Proving the ground-state spin of a seven-site cluster with 13 bonds as a hopping varies

The seven sites have one orbital each, and the 13 bonds are 1–2–…–7, 1–7, 2–6, 3–5, 3–7, 4–6, 4–7 and 5–7. The Hamiltonian is H = −t Σ hᵢⱼ + U Σ nᵢ↑nᵢ↓ + V Σ (nᵢ − 1)(nⱼ − 1), where hᵢⱼ = Σσ (c†ᵢσ cⱼσ + h.c.) hops along a bond. Here t = 1, U = 12 and V = 3 on the bonds, so energies are in units of t.

Let H(λ) be this Hamiltonian with the hopping on 1–7 multiplied by λ. E(S) is the finite model's lowest energy with five electrons and total spin S. Which spin is lowest at each point of 0.4 ≤ λ ≤ 1.2?

Lower bounds are rounded down, intervals where the spin is proved are rounded inwards, and those that contain a crossing outwards. Percentages come from the printed intervals.

Values on a grid prove nothing in between, but each E is a minimum of functions linear in λ, and so is concave. It therefore lies above the chord through any two lower bounds, between their points, and below the straight line ⟨H(λ)⟩ of any one trial state, whose slope is that state's hopping energy on the scaled bonds per unit λ. The lower bounds below come from verified Cholesky factorizations (the numbers of multiplets are 490 for S = 1/2 and 224 for S = 3/2; 0.3 s in all), and the lines from the lowest state at each point, rounded upwards.

λ | E(1/2) ≥ | line above E(1/2) | E(3/2) ≥ | line above E(3/2) | other spins ≥
0.4 | −4.9570 | −4.8608 − 0.2402λ | −4.8781 | −4.6943 − 0.4592λ | −2.4895
0.8 | −5.0956 | −4.7436 − 0.4399λ | −5.0845 | −4.6268 − 0.5719λ | −2.7025
0.9 | −5.1416 | −4.7093 − 0.4802λ | −5.1431 | −4.6037 − 0.5991λ | −2.7621
1.2 | −5.3022 | −4.5982 − 0.5865λ | −5.3347 | −4.5215 − 0.6775λ | −2.9532

The lines above E(1/2) from λ = 0.4 and 0.8 meet at λ ≈ 0.5869, at a height of −5.0018. The nearest rival chord, under E(3/2), is at −4.9745 there and clears both ends too, so S = 1/2 on that whole interval. Between λ = 0.8 and 0.9, the chord under E(3/2) minus the line −4.7436 − 0.4399λ above E(1/2) goes from 0.01102 to −0.00359, which gives S = 1/2 from 0.8 up to 0.875. Between λ = 0.9 and 0.8, the chord under E(1/2) minus the line −4.6037 − 0.5991λ above E(3/2) goes from 0.00129 to −0.01262, which gives S = 3/2 from 0.9 down to 0.891. The points were chosen one at a time, each near the middle of a long stretch that was still open. Using every interval's chords and the lines from its two ends, they decide this much:

point added | proved | share of the range left open
0.4 and 1.2 | S = 1/2 on (0.4, 0.638); S = 3/2 on (1.069, 1.2) | 54%
0.8 | S = 1/2 on (0.4, 0.859); S = 3/2 on (1, 1.2) | 18%
0.9 | S = 1/2 on (0.4, 0.884); S = 3/2 on (0.891, 1.2) | 0.88%

The doublet and the quartet cross somewhere in 0.884 ≤ λ ≤ 0.891. At λ = 0.9 their lines' slopes are −0.4802 and −0.5991, so raising λ favours the quartet.